Partition function of an Ising ferromagnet on a 2×4 patch of the triangular lattice

Spins σ = ±1 on sites a to h have H = −ΣJσσ′ over 13 bonds.
J = 1: ab, ae, af, bc, bf, bg, cd, cg, ch, dh, ef, fg, gh
Bound ln Z at kT = 2.

Bounds are rounded outwards (lower ones down, upper ones up), and the gaps between them come from the printed numbers.

As a trial state, keep only the tree ae, af, bf, bg, cg, ch, dh. Correlations multiply along it, with t = tanh(1/2) = 0.4621, so the other bonds' J⟨σσ⟩ are: ab via f, t²; bc via g, t²; cd via h, t²; ef via a, t²; fg via b, t²; gh via c, t². Gibbs–Bogoliubov adds (6t²)/T to 8 ln 2 + 7 ln cosh(1/2), so ln Z ≥ 7.026. Retuning the tree's correlations gives 7.741, with bg moving most, to 0.88.

If a random tree contains each bond with probability ρ, then H is the mean of tree models with couplings J/ρ, and convexity bounds ln Z from above. With the two trees
ab, af, bc, bg, cd, ef, gh
ab, ae, bf, cg, ch, dh, fg
equally likely, ln Z ≤ 8 ln 2 + ln cosh(1/2) + 6 ln cosh(1) ≤ 8.268. Over all 377 spanning trees, ρ is the effective resistance: 13/29 on bg; 170/377 on bf, cg; 178/377 on af, ch; 209/377 on bc, fg; 212/377 on ab, gh; 233/377 on ae, cd, dh, ef. That gives 8.232.

Any n sites can hold Σρ ≤ n − 1, and within that limit the best ρ evens out |J|/ρ. The densest part is the whole graph, with Σ|J| = 13 for seven tree bonds. So ln Z ≤ 8 ln 2 + 7 ln cosh(13/14) ≤ 8.209, whatever the signs.

Splitting Z by the relative signs of some spins merges them into one, which feels the sum of their fields. Each line bounds one branch's ln Z with its own best ρ, after any constant ΣJσσ′/T among the merged spins.
b = g: field a + 2c + 2f + h; 1/2 + 7 ln 2 + 6 ln cosh(1) ≤ 7.955
b = −g: field a − h; −1/2 + 7 ln 2 + 4 ln cosh(3/4) + 2 ln cosh(1/2) ≤ 5.626
b = g = d: field a + 3c + 2f + 2h; 1/2 + 6 ln 2 + 2 ln cosh(3/2) + 3 ln cosh(1) ≤ 7.6712
b = g = −d: field a + c + 2f; 1/2 + 6 ln 2 + 3 ln cosh(1) + 2 ln cosh(1/2) ≤ 6.2005
b = −g = d: field a + c; −1/2 + 6 ln 2 + 2 ln cosh(3/4) + 3 ln cosh(1/2) ≤ 4.5358
b = −g = −d: field a − c − 2h; −1/2 + 6 ln 2 + 2 ln cosh(1) + 2 ln cosh(3/4) + ln cosh(1/2) ≤ 5.1631
b = g = d = e: field 2a + 3c + 3f + 2h; 1/2 + 5 ln 2 + 4 ln cosh(3/2) ≤ 7.3875
b = g = d = −e: field 3c + f + 2h; 1/2 + 5 ln 2 + 2 ln cosh(3/2) + 2 ln cosh(1/2) ≤ 5.9169
b = g = −d = e: field 2a + c + 3f; 1/2 + 5 ln 2 + 2 ln cosh(3/2) + 2 ln cosh(1/2) ≤ 5.9169
b = g = −d = −e: field c + f; 1/2 + 5 ln 2 + 4 ln cosh(1/2) ≤ 4.4462
b = −g = d = e: field 2a + c + f; −1/2 + 5 ln 2 + 2 ln cosh(1) + 2 ln cosh(1/2) ≤ 4.0736
b = −g = d = −e: field c − f; −1/2 + 5 ln 2 + 4 ln cosh(1/2) ≤ 3.4462
b = −g = −d = e: field 2a − c + f − 2h; −1/2 + 5 ln 2 + 4 ln cosh(1) ≤ 4.7009
b = −g = −d = −e: field −c − f − 2h; −1/2 + 5 ln 2 + 2 ln cosh(1) + 2 ln cosh(1/2) ≤ 4.0736
The table sums Z over these branches and those of further splits, giving each its own retuned tree for the lower bound. The spins are picked greedily for the upper bound, in an untimed search. Gaps are relative to ln Z − 8 ln 2, which by enumeration is 2.315.
spins merged | ln Z ≥ | ln Z ≤ | gap | time
bg | 7.778 | 8.048 | 12% | 0.06 s
bgd | 7.815 | 7.975 | 6.9% | 0.1 s
bgde | 7.851 | 7.902 | 2.2% | 0.1 s
bgdea | 7.855 | 7.881 | 1.1% | 0.1 s

Of six rings of 3 bonds, none is frustrated; of five rings of 4 bonds, none is frustrated. Enumeration gives the levels −13 (×2), −9 (×4), −7 (×14), −5 (×14), … and ln Z = 7.860. Bethe's choice ρ = 1 gives 7.107, which the bounds already show to be too low. At other temperatures, without branching, ln Z is bounded as follows.
T | tree ≥ | exact | reweighted ≤
8 | 5.61 | 5.66 | 5.74
4 | 5.91 | 6.05 | 6.28
1 | 13.74 | 13.75 | 13.87
1/2 | 26.69 | 26.69 | 26.70